Anticommuting sets for a compass model in a field on an infinite chain with second-neighbour bonds

Each site has a spin ½ with Pauli matrices X, Y, Z, and a string is a product of these. H is the sum of h over all shifts of the site numbers. Enclose the ground-state energy per site, e₀, for
  (a) h = −X₁X₂ − Z₁Z₃ − X₁
  (b) h = −2X₁X₂ − Z₁Z₃ − 2Z₁
  (c) h = −X₁X₂ − Z₁Z₃ − Z₁
  (d) h = −3Z₁Z₂ − 3X₁X₃ − Z₁

Bounds are rounded outwards (lower ones down, upper ones up). Percentages come from the rounded numbers as printed.

(a) Giving each term its own lowest eigenvalue, e₀ ≥ −3. After averaging the state over shifts, a string and its shifts have the same mean. These terms anticommute:
  X₁X₂ with Z₁Z₃, Z₂Z₄
  Z₁Z₃ with X₁, X₂X₃, X₃X₄, X₃
A sum Σ aP of mutually anticommuting strings squares to Σ a², so it is at least −√(Σ a²). Splitting the terms into such groups,
  −X₁X₂ − Z₁Z₃ ≥ −√(1 + 1) = −√2
  −X₁ ≥ −1
and e₀ ≥ −1 − √2 ≥ −2.4143.

Putting a = ⟨P⟩ gives Σ⟨P⟩² ≤ 1 on any such set. These inequalities can be added with weights, even where the sets overlap. The weighted sets
  1 × {X₁X₂, Z₁Z₃}
  1 × {Z₁Z₃, X₁}
add up to ⟨X₁X₂⟩² + 2⟨Z₁Z₃⟩² + ⟨X₁⟩² ≤ 2. By Cauchy–Schwarz, with each squared coupling divided by its coefficient in that sum,
  ⟨h⟩² ≤ 2·(1 + 1/2 + 1) = 5,
so e₀ ≥ −√5 ≥ −2.2361.

For an upper bound, take the state with X₁ = X₂ = 1, repeated every two sites. Only products of the fixed strings have nonzero means, so ⟨X₁X₂⟩ = ⟨X₂X₃⟩ = 1, ⟨Z₁Z₃⟩ = ⟨Z₂Z₄⟩ = 0. The terms of h and of its shift by 1 give e₀ ≤ [−1 − 1 − 1 − 1]/2 = −2.

Hence −2.2361 ≤ e₀ ≤ −2, a gap of 12% of the trial energy's depth below the spectrum's mean (at 0). A ring of 12 sites gives −2.086 (uncertified).

(b) Term by term, e₀ ≥ −5. These terms anticommute:
  X₁X₂ with Z₁Z₃, Z₁, Z₂Z₄, Z₂
  Z₁Z₃ with X₂X₃, X₃X₄
Grouping the terms,
  −2Z₁ − 2X₁X₂ ≥ −√(4 + 4) = −2√2
  −Z₁Z₃ ≥ −1
and e₀ ≥ −1 − 2√2 ≥ −3.8285.

The weighted sets
  2 × {X₁X₂, Z₁}
  1 × {X₁X₂, Z₁Z₃}
add up to 3⟨X₁X₂⟩² + ⟨Z₁Z₃⟩² + 2⟨Z₁⟩² ≤ 3. By Cauchy–Schwarz,
  ⟨h⟩² ≤ 3·(4/3 + 1 + 4/2) = 13,
so e₀ ≥ −√13 ≥ −3.6056.

For an upper bound, start from the state with Z₁ = Z₂ = 1, repeated every two sites. With c = cos θ and s = sin θ, U = exp(iθG/2) has U†PU = cP + i·sPG if P anticommutes with G. Apply U, with all its repeats, in turn for
  G = X₁Y₂, c₁ = 24/25, s₁ = −7/25
  G = Y₂X₃, c₂ = 40/41, s₂ = −9/41
Only products of the fixed strings have nonzero means in the starting state, so ⟨X₁X₂⟩ = −s₁c₂ = 56/205, ⟨Z₁Z₃⟩ = ⟨Z₂Z₄⟩ = c₁²c₂² = 36864/42025, ⟨Z₁⟩ = ⟨Z₂⟩ = c₁c₂ = 192/205, ⟨X₂X₃⟩ = −c₁s₂ = 216/1025. The terms of h and of its shift by 1 give e₀ ≤ [−2·(56/205) − 36864/42025 − 2·(192/205) − 2·(216/1025) − 36864/42025 − 2·(192/205)]/2 ≤ −3.2342.

Hence −3.6056 ≤ e₀ ≤ −3.2342, a gap of 11% of the trial energy's depth below the spectrum's mean (at 0). A ring of 12 sites gives −3.265.

(c) Term by term, e₀ ≥ −3. Grouping the terms,
  −X₁X₂ − Z₁Z₃ ≥ −√(1 + 1) = −√2
  −Z₁ ≥ −1
and e₀ ≥ −1 − √2 ≥ −2.4143.

The weighted sets
  1 × {X₁X₂, Z₁}
  1 × {X₁X₂, Z₁Z₃}
add up to 2⟨X₁X₂⟩² + ⟨Z₁Z₃⟩² + ⟨Z₁⟩² ≤ 2. By Cauchy–Schwarz,
  ⟨h⟩² ≤ 2·(1/2 + 1 + 1) = 5,
so e₀ ≥ −√5 ≥ −2.2361.

For an upper bound, start from the state with Z₁ = Z₂ = 1, repeated every two sites. Apply U, with all its repeats, in turn for
  G = X₁Y₂, c₁ = 40/41, s₁ = −9/41
  G = Y₂X₃, c₂ = 40/41, s₂ = −9/41
Then ⟨X₁X₂⟩ = −s₁c₂ = 360/1681, ⟨Z₁Z₃⟩ = ⟨Z₂Z₄⟩ = c₁²c₂² = 2560000/2825761, ⟨Z₁⟩ = ⟨Z₂⟩ = c₁c₂ = 1600/1681, ⟨X₂X₃⟩ = −c₁s₂ = 360/1681. The terms of h and of its shift by 1 give e₀ ≤ [−360/1681 − 2560000/2825761 − 1600/1681 − 360/1681 − 2560000/2825761 − 1600/1681]/2 ≤ −2.0719.

Hence −2.2361 ≤ e₀ ≤ −2.0719, a gap of 7.9% of the trial energy's depth below the spectrum's mean (at 0). A ring of 12 sites gives −2.086.

(d) Term by term, e₀ ≥ −7. These terms anticommute:
  Z₁Z₂ with X₁X₃, X₂X₄
  X₁X₃ with Z₁, Z₂Z₃, Z₃Z₄, Z₃
Grouping the terms,
  −3Z₁Z₂ − 3X₁X₃ ≥ −√(9 + 9) = −3√2
  −Z₁ ≥ −1
and e₀ ≥ −1 − 3√2 ≥ −5.2427.

The weighted sets
  3 × {Z₁Z₂, X₁X₃}
  1 × {X₁X₃, Z₁}
add up to 3⟨Z₁Z₂⟩² + 4⟨X₁X₃⟩² + ⟨Z₁⟩² ≤ 4. By Cauchy–Schwarz,
  ⟨h⟩² ≤ 4·(9/3 + 9/4 + 1) = 25,
so e₀ ≥ −5.

For an upper bound, take the state with Z₁ = Z₂ = 1, repeated every two sites. Then ⟨Z₁Z₂⟩ = ⟨Z₂Z₃⟩ = 1, ⟨X₁X₃⟩ = ⟨X₂X₄⟩ = 0. The terms of h and of its shift by 1 give e₀ ≤ [−3 − 1 − 3 − 1]/2 = −4.

Hence −5 ≤ e₀ ≤ −4, a gap of 25% of the trial energy's depth below the spectrum's mean (at 0). A ring of 12 sites gives −4.348.